The first gap of a non-separable three-dimensional optical lattice, without searching the zone

An atom in the infinite continuum has H = −(∂x² + 0.75∂y² + ∂z²) + V, of period 2π in each coordinate, with

V = −0.5 C₁ − 0.6 C₂ − 0.6 C₃ − 0.1 C₄ − 0.2 C₅ − 0.05 C₆ − 0.2 C₇
C₁ = cos x
C₂ = cos y
C₃ = cos z
C₄ = cos x cos y
C₅ = cos y cos z
C₆ = cos x cos 2z
C₇ = cos 2y cos z

All quantities are dimensionless, and Eₙ(k) is the nth Bloch level. Bound Δ = min E₂(k) − max E₁(k).

Bounds are rounded outwards (lower ones down, upper ones up). Percentages and bounds on Δ come from the printed numbers.

First compare with separable potentials. For factors in [−1, 1], a product falls short of 1 by at most the sum of their shortfalls, and is at most the mean of their squares. Both bounds are exact at the origin:

−1 + cos x + cos y ≤ C₄ ≤ 1/2 + (1/4) cos 2x + (1/4) cos 2y
−1 + cos y + cos z ≤ C₅ ≤ 1/2 + (1/4) cos 2y + (1/4) cos 2z
−1 + cos x + cos 2z ≤ C₆ ≤ 1/2 + (1/4) cos 2x + (1/4) cos 4z
−1 + cos 2y + cos z ≤ C₇ ≤ 1/2 + (1/4) cos 4y + (1/4) cos 2z
V ≥ V₋ = −0.275 − 0.5 cos x − 0.0375 cos 2x − 0.6 cos y − 0.075 cos 2y − 0.05 cos 4y − 0.6 cos z − 0.1 cos 2z − 0.0125 cos 4z
V ≤ V₊ = 0.55 − 0.65 cos x − 0.9 cos y − 0.2 cos 2y − cos z − 0.05 cos 2z

Their bands are sums of one-dimensional bands, whose edges are periodic or antiperiodic levels. Leaving out the constants:

axis | V₋: band 1 starts above | V₋: band 2 starts above | V₊: band 1 ends below
x | −0.117 | 0.469 | −0.119
y | −0.208 | 0.430 | −0.415
z | −0.170 | 0.512 | −0.358

So E₁ ≤ 0.55 − 0.119 − 0.415 − 0.358 = −0.342 and, exciting along x, E₂ ≥ −0.275 + 0.469 − 0.208 − 0.17 = −0.184. That proves Δ ≥ 0.158.

Next put walls at x, y, z = ±π. Every Bloch state is allowed by free (Neumann) walls, and every state within hard (Dirichlet) walls obeys any Bloch condition. So at all k, E₂ is at least the second free level N₂, and E₁ at most the first hard level D₁. The box's states separate by parity. Term by term, V ≥ v = −(0.5×1 + 0.6×1 + 0.6×1 + 0.1×1 + 0.2×1 + 0.05×1 + 0.2×1) = −2.25.

The factor cosⁿ(x/2) vanishes on the walls, and has ⟨−∂x²⟩ = n²/(8n − 4) and ⟨cos hx⟩ = n!²/[(n − h)!(n + h)!]. The product with n = 2, 2 and 2 has kinetic energy 1/3 + 1/4 + 1/3, and ⟨C₁⟩ = 2/3, ⟨C₂⟩ = 2/3, ⟨C₃⟩ = 2/3, ⟨C₄⟩ = 4/9, ⟨C₅⟩ = 4/9, ⟨C₆⟩ = 1/9 and ⟨C₇⟩ = 1/9. So D₁ ≤ −0.377, which with the bound from V₋ gives Δ ≥ 0.193.

N₂ is the least of the second all-even free level and the other parities' lowest ones.

In large bases of sines and cosines, Ritz's method and a Schur complement, with V ≥ −2.25 on the omitted functions, give:

walls | first function | its energy | lowest level | second level
free | 1 | 0 | [−0.581, −0.580] | [0.617, 0.618]
free | sin(z/2) | 0.55 | [0.203, 0.204] | –
free | sin(y/2) | 0.4875 | [0.188, 0.189] | –
free | sin(x/2) | 0.5 | [0.05216, 0.05217] | –
free | sin(y/2) sin(z/2) | 0.9875 | [0.780, 0.781] | –
free | sin(x/2) sin(z/2) | 1.05 | [0.814, 0.815] | –
free | sin(x/2) sin(y/2) | 0.9625 | [0.753, 0.754] | –
free | sin(x/2) sin(y/2) sin(z/2) | 1.4625 | [1.334, 1.335] | –
hard | cos(x/2) cos(y/2) cos(z/2) | −0.2375 | [−0.43849, −0.43848] | –

So N₂ ≥ 0.05216, from the sin(x/2) level, D₁ ≤ −0.43848, and Δ ≥ 0.49064. Conversely, E₂ ≤ 0.05217 at k = (1/2, 0, 0) and E₁ ≥ −0.43849 at (1/2, 1/2, 1/2), so Δ ≤ 0.49066. Reflected in the walls, a box's states are Bloch states, and here the walls lose nothing within the precision. Smaller bases, with at least one function for each level, fall short of that upper bound on Δ as follows.

kinetic energy up to | free functions | N₂ ≥ | D₁ ≤ | Δ ≥ | relative shortfall | time
1 | 13 | −1.21 | −0.23 | −0.98 | 300% | 34 ms
2.5 | 36 | −0.03 | −0.32 | 0.29 | 41% | 94 ms
5 | 88 | 0.0510 | −0.4317 | 0.4827 | 1.6% | 36 ms
10 | 213 | 0.05215 | −0.43841 | 0.49056 | 0.020% | 46 ms
20 | 548 | 0.05216 | −0.43848 | 0.49064 | 0.0041% | 85 ms

Moving one pair of walls to 0 and 2π gives N₂ ≥ −0.506 and D₁ ≤ 0.128 for x; N₂ ≥ −0.56 and D₁ ≤ 0.361 for y; N₂ ≥ −0.531 and D₁ ≤ 0.319 for z. Each of these fails to separate the bands.